Two qubits with antisymmetric exchange, and one mode with rotating-wave coupling

With Pauli matrices X, Y, Z and an untruncated oscillator a, in units of a's quantum,
H = 0.5Z₁ + Z₂ − 0.5(X₁Z₂ − Z₁X₂) + a†a + [(X₁ + X₂ − i(Y₁ + Y₂))a† + h.c.].
Bound the ground energy E from below, by sums of squares and by constraints on the ground state's moments.

Bounds are rounded outwards (lower ones down, upper ones up). Gaps and percentages come from the printed numbers, unless stated otherwise.

H is real. A Ritz state with up to 10 quanta gives E ≤ −4.62403, which is S ≈ 2.80 below the uncoupled level at −1.825. Dropping the square A†A with A = X₁ + X₂ − i(Y₁ + Y₂) + a leaves −4 − 1.5Z₁ − Z₂ − 2(X₁X₂ + Y₁Y₂) − 0.5(X₁Z₂ − Z₁X₂), so E ≥ −8.0328, a gap of 1.2 S.

Any other squares A†A may be dropped too, if what remains acts on the qubits alone. Letting A combine a, a† and qubit operators of the same symmetry gives −5.8378, closing 64% of that gap. Further terms in A, the best pair first, with the runners-up in brackets:
Z₂a and Z₂a†: −4.62501, 99.97% closed (in their place, the pair with Z₁a would reach about −4.76148 and that with Z₁Z₂a −5.81042).

Pruned and rounded, such a certificate is H = R + Σ Qᵢⱼvᵢ†vⱼ, with Q positive semidefinite and given by its lower triangle:
v = (X₁, iY₁, X₂, iY₂, Z₁X₂, iZ₁Y₂, a, a†),
Q = [1.05; −0.23, 1.06; 1.02, −0.4, 1.03; −0.42, 1.02, −0.57, 1.03; −0.06, −0.38, 0.01, −0.34, 0.17; −0.33, −0.06, −0.3, 0.01, 0.07, 0.13; 0.7, −0.69, 0.77, −0.77, 0.17, −0.15, 0.76; 0.3, 0.31, 0.23, 0.23, −0.17, −0.15, 0, 0.24].
Expanding reproduces H's terms with oscillators, here up to adjoints:
X₁a: 0.7 + 0.3 = 1
iY₁a: 0.69 + 0.31 = 1
X₂a: 0.77 + 0.23 = 1
iY₂a: 0.77 + 0.23 = 1
a†a: 0.76 + 0.24 = 1
Z₁X₂a: 0.17 − 0.17 = 0
iZ₁Y₂a: 0.15 − 0.15 = 0
What remains is R = −4.71 − 1.28(X₁X₂ + Z₁Z₂) − 0.5(X₁Z₂ − Z₁X₂) − 1.38Y₁Y₂, whose lowest eigenvalue gives E ≥ −6.09. This short version closes 57% of the first gap.

Allowing every A that is linear in the oscillator is the same as minimizing ⟨H⟩ over moments of degree 2 with all ⟨A†A⟩ ≥ 0, and gives −4.62501. An eigenstate also has ⟨[H, O]⟩ = 0, which that optimum violates. Of the most violated cases, these four gain most, with shares from unrounded bounds:
[H, X₂a] = −1 − Z₂ − X₁X₂ + iY₁X₂ − X₂a + 2iY₂a − iX₁Y₂a + 2(Z₂a² − Z₂a†a) has the mean 0.0097. Imposed alone, it closes under 1% of what is left.
[H, iY₂a] = −1 − Z₂ − iX₁Y₂ − Y₁Y₂ + 2X₂a − iY₂a − X₁X₂a − Z₁Z₂a − 2(Z₂a² + Z₂a†a) has the mean −0.0097. Imposed alone, it closes under 1% of what is left.
[H, iZ₁Y₂a] = −Z₁ + iX₁Y₂ + Y₁Y₂ − Z₁Z₂ − Z₂a + 2Z₁X₂a − iZ₁Y₂a − 2i(X₁Y₂a² − X₁Y₂a†a) + 2(Y₁Y₂a² + Y₁Y₂a†a − Z₁Z₂a² − Z₁Z₂a†a) has the mean 0.049. Imposed alone, it closes under 1% of what is left.
[H, iX₁Y₂a] = −X₁ − iY₂ − X₁Z₂ − iZ₁Y₂ − X₂a + 2X₁X₂a − iX₁Y₂a − Y₁Y₂a − 2(X₁Z₂a² + X₁Z₂a†a) + 2i(Z₁Y₂a² − Z₁Y₂a†a) has the mean −0.26. Imposed alone, it closes under 1% of what is left.
A ground state has ⟨O†[H, O]⟩ ≥ 0 as well, since O cannot lower its energy. One case limits the fourth moment:
O = a²: ⟨2(X₁a†²a + X₂a†²a) − 2i(Y₁a†²a + Y₂a†²a) + 2a†²a²⟩ ≤ 0.

With O running over the products whose commutator fits the degree, and ⟨Oᵢ†[H, Oⱼ]⟩ a positive matrix, these constraints leave the bound at −4.62501, a gap of 3.5e-4 S, both at degree 2 (51 moments, 30 ms) and at degree 4 (125 moments, 0.3 s). The solver's residuals are bounded with the ground state's ‖aᵏψ‖ ≤ 4ᵏ, which follows from taking those powers for O. Maximizing ⟨H⟩ under all the constraints gives E ≤ −4.593 with no trial state.

With ⟨H⟩ held below the Ritz bound, the squares and commutators of degree 4, with the limits on fourth moments, enclose these moments of the equal mixture of ground states:
moment | optimum with squares of degree 2 (uncertified) | proved
⟨Z₁⟩ | 0.020 | [0.01, 0.03]
⟨Z₂⟩ | −0.270 | [−0.28, −0.26]
⟨X₁Z₂⟩ | 0.211 | [0.20, 0.23]
⟨Z₁X₂⟩ | −0.039 | [−0.041, −0.034]
⟨X₁a⟩ | −1.331 | [−1.33, −1.29]
⟨iY₁a⟩ | −0.661 | [−0.71, −0.66]
⟨X₂a⟩ | −1.259 | [−1.26, −1.21]
⟨iY₂a⟩ | −0.624 | [−0.67, −0.62]
⟨a²⟩ | 1.305 | [1.14, 1.29]